Branching on symmetry in a 2-RDM bound: 6 electrons in 5 orbitals of dimethylformamide with its C4–O bond stretched to 2.55 Å

Dimethylformamide (C₃H₇NO, SMILES CN(C)C=O, with its heavy atoms numbered from the left), with its C4–O bond stretched from 1.21 to 2.55 Å. Its heavy atoms lie in the xy plane. Bond lengths in Å: C4–H12 1.11. We keep 6 electrons in 5 atom-centred combinations of RHF/6-31G orbitals, and freeze the other 34. They are 1 = sp(C4→H12), 2 = s(H12), 3 = pz(O), 4 = sp(C4), 5 = p(O).

H = Σ h_pq E_pq + ½ Σ (pq|rs)(E_pq E_rs − δ_qr E_ps), where E_pq = a_p†a_q + b_p†b_q, and a and b annihilate up and down electrons. Our bounds are for this finite model, defined by these rounded integrals, with h_pq = h_qp, (pq|rs) = (qp|rs) = (rs|pq) and all others zero. All energies are in millihartree.
h11 = −2366, h22 = −1836, h33 = −2164, h44 = −2374, h55 = −2210, h12 = −406, h14 = −134, h15 = −6, h24 = −91, h25 = 7, h45 = 26
(11|11) = 808, (11|22) = 491, (11|33) = 192, (11|44) = 551, (11|55) = 204, (22|22) = 812, (22|33) = 155, (22|44) = 330, (22|55) = 161, (33|33) = 793, (33|44) = 247, (33|55) = 716, (44|44) = 664, (44|55) = 267, (55|55) = 798
(12|12) = 14, (14|14) = 46, (15|15) = 1, (24|24) = 9, (34|34) = 1, (35|35) = 40, (45|45) = 4
(11|12) = 4, (11|14) = 38, (11|15) = −5, (11|24) = 2, (11|25) = 1, (11|45) = 6, (22|12) = 23, (22|14) = 30, (22|15) = −3, (22|24) = −43, (22|25) = 2, (22|45) = 1, (33|12) = −3, (33|14) = −4, (33|24) = 10, (33|25) = 1, (33|45) = 21, (44|12) = −20, (44|14) = 4, (44|15) = 2, (44|24) = 29, (55|12) = −4, (55|14) = −5, (55|24) = 11, (55|25) = 2, (55|45) = 23
(12|14) = 6, (12|24) = −4, (14|15) = 1, (14|24) = −8, (14|45) = 1, (15|45) = −1, (34|35) = 2

We want a narrow window on the energy E of the lowest singlet. Does symmetry help more than further positivity conditions? The variational 2-RDM (two-electron reduced density matrix) lower bound, or bootstrap, is a semidefinite program. Its unknowns are the one- and two-body moments (expectation values), and it minimizes ⟨H⟩ under conditions that the true state meets. The moments that it finds, the minimizer, need not be those of any state. They can be taken real, and averaged over spin rotations and the changes of orbitals' signs that leave H unchanged. We start with the sum rules ⟨N⟩ = 6, ⟨E_pq N⟩ = 6⟨E_pq⟩ and ⟨S²⟩ = 0, and with ⟨O†O⟩ ≥ 0 for every O that removes two electrons (the P condition), adds two (Q) or moves one (G). Our plan from the start is to branch on a symmetry. In the first step we compare that with some cheap conditions, and then we set a target for the gap. At each later step we try further conditions, going on to larger ones, up to a limit, if none gains much. We shortlist them by their results, and from that list keep the cheapest that meets the target, or else the cheapest that gains at least half as much as the best.

For orbital 1, say, α1 = a1†a1, β1 = b1†b1, α1′ = 1 − α1, n1 = E11, m1 = 2 − n1, q1 = n1 − 1, S1 is its spin, and z1 and s1 project on zero and single occupation. A configuration lists the number of electrons in each orbital. The upper bound comes from a trial state, here the lowest singlet eigenvector, at −8716.725. Its main configurations, with their weights rounded down, are 11220 40.1%, 20220 16.4%, 02220 11.5%, 11022 9.3%, 11211 8.7%, 20211 4.6%. Numbers are computed in floating point unless they are called proved. Proved bounds are rounded outwards. Unproved energies and gains can be off by 1 in their last digit, as we round them so that they add up. Working uses the printed numbers, an expectation value given without working uses the unrounded moments, and a 0 may be a small number rounded.

Step 1. P, Q and G give −8719.948, which leaves a gap of 3.223. We show a few of the moments, rounded, in units of 10⁻⁴. We mostly pick ones that differ a lot from the trial state's, or that a test below depends on.
moment | meaning | trial state | minimizer
m4 | holes in sp(C4) | 1584 | 1956
s5 | p(O) singly occupied | 1581 | 1982
z3 | pz(O) empty | 1580 | 1468
S3·S4 | spin correlation of pz(O) and sp(C4) | 0 | −80
S4·S5 | spin correlation of sp(C4) and p(O) | −1152 | −1404
E14 | an electron from sp(C4) to sp(C4→H12) | 40 | 146
E54 | an electron from sp(C4) to p(O) | −4782 | −4990
Against the trial state, the minimizer changes the terms of H that move no electrons by −4.11. Among the others, it saves most on moving an electron from sp(C4) to p(O) (−2.81), then an electron from sp(C4) to sp(C4→H12) (−1.84).

To find the numbered tests, we scan thousands of simple inequalities at the minimizer, and pick a few that it breaks, favouring short ones with a large estimated gain. For contrast, we sometimes add one that it meets.

(1) X = m3 − q5, or 3 less the electrons in pz(O) and p(O), takes integer values, so X² ≥ X.
⟨X⟩ = ⟨m3 − q5⟩ = 3119 − (−4928) = 8047
⟨X²⟩ = ⟨1 + m3 + 2 z3 − s5 − 2 m3q5⟩ = 10000 + 3119 + 2(1468) − 1982 − 2(3105) = 7863
⟨½X(X − 1)⟩ = ½(7863) − ½(8047) = −92, which is impossible. The trial state gives 16.4.

Erdahl's T1 condition is ⟨O†O + OO†⟩ ≥ 0 for any sum O of products of three annihilators. The three-body terms cancel. T2 is like T1, but for products of a creator followed by two annihilators. Three sets in braces give the orbitals for each of O's three factors. Doublet or quartet limits O to that spin.
A condition's cost is its number of Lagrange multipliers: one for an equation or inequality, and r(r + 1)/2 for each spin block with r rows, which makes 1000 for P, Q and G. Its least eigenvalue is that of its matrix at the current minimizer, in the moments' units, with a row for each distinct product of operators. Its gain is the rise in the bound when we add it and solve again.
To search for good orbitals for a type of condition, we estimate the gains of many choices, solve with up to three of the most promising, and list the best. Other candidates may just take the orbitals of a numbered test. In all we solve with 4 conditions, and list 3.
condition | cost | least eigenvalue | gain
(1) for every choice of orbitals | 10 | – | 1.399
quartet T1 | 55 | 0 | 0.000
quartet T2 on {2,4}†{2,4,5}{3,4,5} | 78 | −49 | 1.977

Now consider symmetry. Every term of H changes the number of electrons in {3} by an even amount, so an eigenstate can be taken to have a definite parity there, which is that of the number of singly occupied orbitals.
{3} is even in the trial state, which requires −s3 = 0. The minimizer has ⟨−s3⟩ = −182, which shows that it mixes in the other parity.

We can ask that a few orbitals have a positive reduced density matrix, with only the electron numbers and spins that the other orbitals can complete. Its higher moments are new unknowns, shared with any other condition on those orbitals.
We can add the density matrix of such a set with both parities, or branch: solve once with only its even states and once with only its odd ones, and take the lower of the two bounds.
orbitals | both parities | even | odd | gain
{3} | −8719.948 | −8718.953 | −8704.618 | 0.995
As planned, we branch on {3}, which gains less than the best of the conditions above, even though we put a low cap on their cost. Adding all of T1 instead would gain 2.877 at a cost of 875. The odd branch is already above the trial state, so only the even one needs more work, and its gap is 2.228. We set a target of 0.2. From now on, a density matrix keeps only the states that can occur in that branch.

Step 2.
moment | meaning | trial state | minimizer
s5 | p(O) singly occupied | 1581 | 1867
z4 | sp(C4) empty | 20 | 24
S4·S5 | spin correlation of sp(C4) and p(O) | −1152 | −1309
E14 | an electron from sp(C4) to sp(C4→H12) | 40 | 95
E54 | an electron from sp(C4) to p(O) | −4782 | −4899

The negative eigenvalues of the whole T2 matrix, over spin orbitals, add up to −1813 in those units, with most weight on products of the orbitals 4†35 (9%), 5†12 (8%), 5†35 (5%) and 4†45 (4%).

(2) An odd number of electrons in pz(O) and sp(C4) leaves a net spin. With Y = m3 + m4 − 2 q5 − 1 and T = S3 − S4, Y + 2Tz is odd, so its square is at least 1, and averaging over rotations gives 3Y² + 4T² ≥ 3.
⟨Y²⟩ = ⟨5 − m3 − m4 + 4 q5 + 2 z3 + 2 z4 − 4 s5 + 2 m3m4 − 4 m3q5 − 4 m4q5⟩ = 50000 − 3120 − 1775 + 4(−5111) + 2(1560) + 2(24) − 4(1867) + 2(104) − 4(3114) − 4(16) = 8049
⟨T²⟩ = ⟨¾ s3 + ¾ s4 − 2 S3·S4⟩ = ¾(0) + ¾(1726) − 2(0) = 1294.5
⟨3Y² + 4T² − 3⟩ = 3(8049) + 4(1294.5) − 30000 = −675, which is impossible. The trial state gives 147. Mixing in 675/822 ≈ 82% of the trial state would repair it, so alone it can close at most that much of the gap.

(3) W = 8 S4·S5 + 3 S2·S4 vanishes unless sp(C4) has an unpaired electron. If only orbital 5 has one too, W ≥ −6, and if only 2 has, W ≥ −9/4. If both have, W is 11/4 in the quartet and −25/4 or ¾ in the doublets. So W ≥ −(25/4) s4.
⟨(25/4) s4 + 8 S4·S5 + 3 S2·S4⟩ = (25/4)(1726) + 8(−1309) + 3(−44) = 183.5, so it holds. The trial state gives 376.

(4) The spin of p(O) can couple to sp(C4) only while that holds one electron, and S4·S5 is −¾ in a singlet and ¼ in a triplet. So S4·S5 ≥ −¾ s4.
⟨¾ s4 + S4·S5⟩ = ¾(1726) + (−1309) = −14.5, which is impossible. The trial state gives 6.7. So alone it can close at most 14.5/21.2 ≈ 68% of the gap.

T2′ extends T2 by letting each of its two squares add its own single annihilators, on any of the same orbitals, to O. Braces limit O to some orbitals. A density matrix has a row for each allowed state. Higher moments are chosen to make the least eigenvalue as large as possible, even where kept conditions share them.
We solve with 14 conditions, and list 9.
condition | cost | least eigenvalue | gain
(2) alone | 1 | – | 0.771
(4) alone | 1 | – | 0.186
density matrix of {4,5} | 15 | −2.4 | 0.194
T2′ on {4}†{4}{5} | 22 | −9.5 | 0.186
density matrix of {3,4,5} | 35 | −11 | 1.482
T2 on {4,5} | 39 | −9.6 | 0.194
quartet T2 on {2,4}†{2,4,5}{3,4,5} | 78 | −25 | 1.043
T2′ on {4,5} | 81 | −9.6 | 0.194
density matrix of {2,4,5} | 85 | −2.9 | 0.962
We keep (2) alone, and the gap falls to 1.457.

Step 3.
moment | meaning | trial state | minimizer
m4 | holes in sp(C4) | 1584 | 1654
s5 | p(O) singly occupied | 1581 | 1666
S1·S4 | spin correlation of sp(C4→H12) and sp(C4) | 14 | 47
S1·S5 | spin correlation of sp(C4→H12) and p(O) | −37 | −75
E24 | an electron from sp(C4) to s(H12) | 382 | 480

The negative eigenvalues of T1 add up to −161, led by 355 (27%), 124 (17%), 455 (13%) and 335 (7%). Those of T2 add up to −1233, led by 4†35 (6%), 3†24 (6%), 4†13 (5%) and 5†12 (5%).

(5) This tests the amplitude for moving a pair from sp(C4) to p(O) with the T1 operators u = a3a5b5 and v = a3a4b4, writing (u,v) for ⟨u†v + vu†⟩.
(u,u) = ⟨α3α5β5 + α3′α5′β5′⟩ = ⟨½ + ½ q5 − ½ s5 − ½ m3q5⟩ = 5000 + ½(−5204) − ½(1666) − ½(3145) = −7.5, which is already impossible
(v,v) = ⟨α3α4β4 + α3′α4′β4′⟩ = ⟨1 − ½ m3 − m4 + z4 + ½ m3m4⟩ = 10000 − ½(3146) − 1654 + 25 + ½(42) = 6819
(u,v) = ⟨a5†b5†b4a4⟩ = ⟨½ E54²⟩ = ½(587) = 293.5
For O = 20u − v, (O,O) = 400(−7.5) + 6819 − 40(293.5) = −7921, which is impossible. The trial state gives 439.

We solve with 10 conditions, and list 5.
condition | cost | least eigenvalue | gain
T1 on {3}{4,5}{4,5} | 11 | −22 | 0.706
density matrix of {3,4,5} | 35 | −4.4 | 0.711
doublet T2 on {1,2,4,5}†{3}{5} | 36 | −9.7 | 0.262
T2′ on {1,2} | 81 | 5.3 | 0.000
T2′ on {1,4,5}†{3}{5} | 111 | −9.1 | 0.260
We keep T1 on {3}{4,5}{4,5}, and the gap falls to 0.751.

Step 4.
moment | meaning | trial state | minimizer
S1·S4 | spin correlation of sp(C4→H12) and sp(C4) | 14 | 48
S2·S5 | spin correlation of s(H12) and p(O) | 3 | 33
E54 | an electron from sp(C4) to p(O) | −4782 | −4819
E14² | a pair from sp(C4) to sp(C4→H12) | −143 | −209
E14q2 | an electron from sp(C4) to sp(C4→H12), times excess electrons in s(H12) | −249 | −236
Against the trial state, the minimizer changes the terms of H that move no electrons by −0.34. Among the others, it saves most on moving an electron from sp(C4) to p(O) (−0.56), then a pair from sp(C4) to sp(C4→H12) (−0.31).

The negative eigenvalues of T1 add up to −119, led by 455 (11%), 112 (10%), 122 (9%) and 124 (8%). Those of T2 add up to −855, led by 5†12 (6%), 4†12 (4%), 3†45 (3%) and 4†45 (3%).

(6) This tests the amplitude for moving an electron from sp(C4) to sp(C4→H12) with the T1 operators u = a1a2b4, v = a1b1a2 and w = a1a2b2.
(u,u) = ⟨α1α2β4 + α1′α2′β4′⟩ = ⟨¼ + ¼ q1 + ¼ q2 + ¼ q1q2 − ¼ q1m4 − ¼ q2m4 + ⅓ S1·S2 − ⅓ S1·S4 − ⅓ S2·S4⟩ = 4
(v,v) = ⟨α1β1α2 + α1′β1′α2′⟩ = ⟨½ − ½ s1 + ½ q1q2⟩ = 15
(w,w) = ⟨α1α2β2 + α1′α2′β2′⟩ = ⟨½ − ½ s2 + ½ q1q2⟩ = 16
(u,v) = ⟨b1†b4 − b1†b4α1 − b1†b4α2⟩ = ⟨⅙ E14 − ½ E14n1 − ⅓ E14q2 − ⅙ E24E12⟩ = −10
(u,w) = ⟨−b2†b4 + b2†b4α1 + b2†b4α2⟩ = ⟨−⅙ E24 + ½ E24n2 + ⅓ E24q1 + ⅙ E14E21⟩ = −2
(v,w) = ⟨b2†b1 − b2†b1α1 − b2†b1α2⟩ = ⟨−½ E21n2 + ½ E21m1⟩ = 12
For O = 3u + 2v − w, (O,O) = 9(4) + 4(15) + 16 + 12(−10) − 6(−2) − 4(12) = −44, which is impossible. The trial state gives 23.6. So alone it can close at most 44/67.6 ≈ 65% of the gap.

We solve with 11 conditions, and list 6.
condition | cost | least eigenvalue | gain
(6) alone | 1 | – | 0.039
T1 on {1,2,4} | 37 | −6.7 | 0.248
T2 on {1,2} | 39 | 1.8 | 0.000
T2′ on {1,2,4}†{1}{2} | 84 | −0.97 | 0.008
density matrix of {1,2,4} | 85 | −1.1 | 0.442
doublet T2 on {4,5}†{1,2}{1,2,4} | 136 | −7.9 | 0.149
We keep T1 on {1,2,4}, and the gap falls to 0.503.

Step 5.
moment | meaning | trial state | minimizer
S1·S4 | spin correlation of sp(C4→H12) and sp(C4) | 14 | 44
S2·S4 | spin correlation of s(H12) and sp(C4) | −21 | −52
S2·S5 | spin correlation of s(H12) and p(O) | 3 | 33
E54 | an electron from sp(C4) to p(O) | −4782 | −4805
E14² | a pair from sp(C4) to sp(C4→H12) | −143 | −179

The negative eigenvalues of T2 add up to −877, led by 5†12 (5%), 3†45 (4%), 3†24 (3%) and 4†45 (3%).

We solve with 6 conditions, and list 2.
condition | cost | least eigenvalue | gain
T2 on {1,2} | 39 | 2.7 | 0.000
density matrix of {2,4,5} | 85 | −1.3 | 0.348
We keep the density matrix of {2,4,5}, and the gap falls to 0.155.

That meets the target. Without branching, the same additions and the density matrix of {3} with both parities would leave 1.016. For comparison, the even branch would leave 0.215 with all of T1 at a cost of 875, or 0.009 with all of T2′ at a cost of 10455.

For the conditions that we kept, the Lagrange multipliers write H as a constant plus terms with nonnegative expectation values (a sum-of-squares certificate, too long to print). Rounding them and the trial state, checking in exact arithmetic and rounding the result outwards proves that the odd branch is at least −8704.618, and that −8716.881 ≤ E ≤ −8716.725.
Evaluating the certificate in the trial state shows where the remaining gap is, rounded so as to add up: 0.006 in P, 0.028 in Q, 0.087 in G, 0.001 in T1 on {3}{4,5}{4,5}, 0.021 in T1 on {1,2,4} and 0.012 in the density matrix of {2,4,5}. The other conditions have under 0.001 each.